Two strictly correlated electrons in a dot of 7 squares

In the continuous plane, the density ρ is constant on unit squares, listed with their lowest corners: A (0,0) 0.1, B (2,0) 0.15, C (0,1) 0.1, D (1,1) 0.2, E (2,1) 0.3, F (1,2) 0.3, G (2,2) 0.85. Pairs at distance d repel with w = 1/d. V is the least mean repulsion of any plan, a joint distribution of the 2 positions with density ρ.

Bounds on V are rounded outwards (lower ones down, upper ones up). Gaps come from the printed numbers.

With ∫rρ = (4.1, 3.9) and ∫r²ρ ≈ 18.23, the mean d² of a pair is at most about 2(18.23 − 32.02/2) = 4.44, which would need a fixed centre of mass. As w is falling and convex in d², V ≥ 0.474.

A plan on cell centres becomes a continuous one, with the same distances, when all particles slide together across their cells. This one gives V ≤ 0.703:
probability | cells | d² | repulsion, rounded
0.1 | AG | 8 | 0.354
0.15 | BG | 4 | 0.500
0.1 | CG | 5 | 0.447
0.2 | DG | 2 | 0.707
0.15 | EF | 2 | 0.707
0.15 | EG | 1 | 1.000
0.15 | FG | 1 | 1.000

For a lower bound, take any plan and round each coordinate up or down at random, independently and without bias, to a mesh of spacing h. That adds a variance of h²/6 on average, so if w″ ≤ κ the repulsion rises by at most κh²/6 for each pair and axis, or κh²/3 in all. Lowering 1/d to (3c² − d²)/(2c³) for d < c makes κ = 2/c³. Whatever the plan, each cell's weight goes equally to its corners, giving node occupations m. So for any potential u on the nodes, the rounded plan costs at least the mesh bound, Σmu + min(repulsion − Σu), minimized over all their configurations. For h = 1 and c = 1.9, with an optimal u rounded:
y = 0, x = 0, 1, 2, 3: m = 0.025, 0.025, 0.0375, 0.0375; u = 0, 0.056, 0.073, 0.056
y = 1, x = 0, 1, 2, 3: m = 0.05, 0.1, 0.1625, 0.1125; u = 0.056, 0.146, 0.239, 0.187
y = 2, x = 0, 1, 2, 3: m = 0.025, 0.15, 0.4125, 0.2875; u = 0.073, 0.239, 0.436, 0.343
y = 3, x = 1, 2, 3: m = 0.075, 0.2875, 0.2125; u = 0.187, 0.343, 0.29
Rounded down, Σmu is 0.5739 and the minimum is −0.0828, with particles at (3, 1) and (2, 3).

Finer meshes, with upper bounds from sliding plans across cells of side h (the best of which stands for V in gap/V), give
h | nodes | c | mesh bound | κh²/3, rounded up | V ≥ | V ≤ | gap/V | time
1 | 15 | 1.9 | 0.491 | 0.098 | 0.393 | 0.703 | 54% | 0.01 s
1/2 | 43 | 1.7 | 0.538 | 0.034 | 0.504 | 0.600 | 17% | 0.02 s
1/3 | 85 | 1.6 | 0.552 | 0.019 | 0.533 | 0.581 | 8.4% | 0.03 s
1/4 | 141 | 1.5 | 0.5595 | 0.0124 | 0.5471 | 0.5742 | 4.8% | 0.05 s
1/6 | 295 | 1.5 | 0.5616 | 0.0055 | 0.5561 | 0.5703 | 2.5% | 0.1 s
1/8 | 505 | 1.4 | 0.5650 | 0.0038 | 0.5612 | 0.5689 | 1.4% | 0.4 s

Averages over the finest plan (uncertified):
one electron in | its partner's position | distance
A, around (0.5, 0.5) | (2.3, 2.2) | 2.5
B, around (2.5, 0.5) | (2.2, 2.5) | 2.0
C, around (0.5, 1.5) | (2.5, 2.2) | 2.2
D, around (1.5, 1.5) | (2.7, 2.7) | 1.7
E, around (2.5, 1.5) | (2.0, 2.8) | 1.6
F, around (1.5, 2.5) | (2.8, 1.9) | 1.6
G, around (2.5, 2.5) | (1.6, 1.3) | 1.9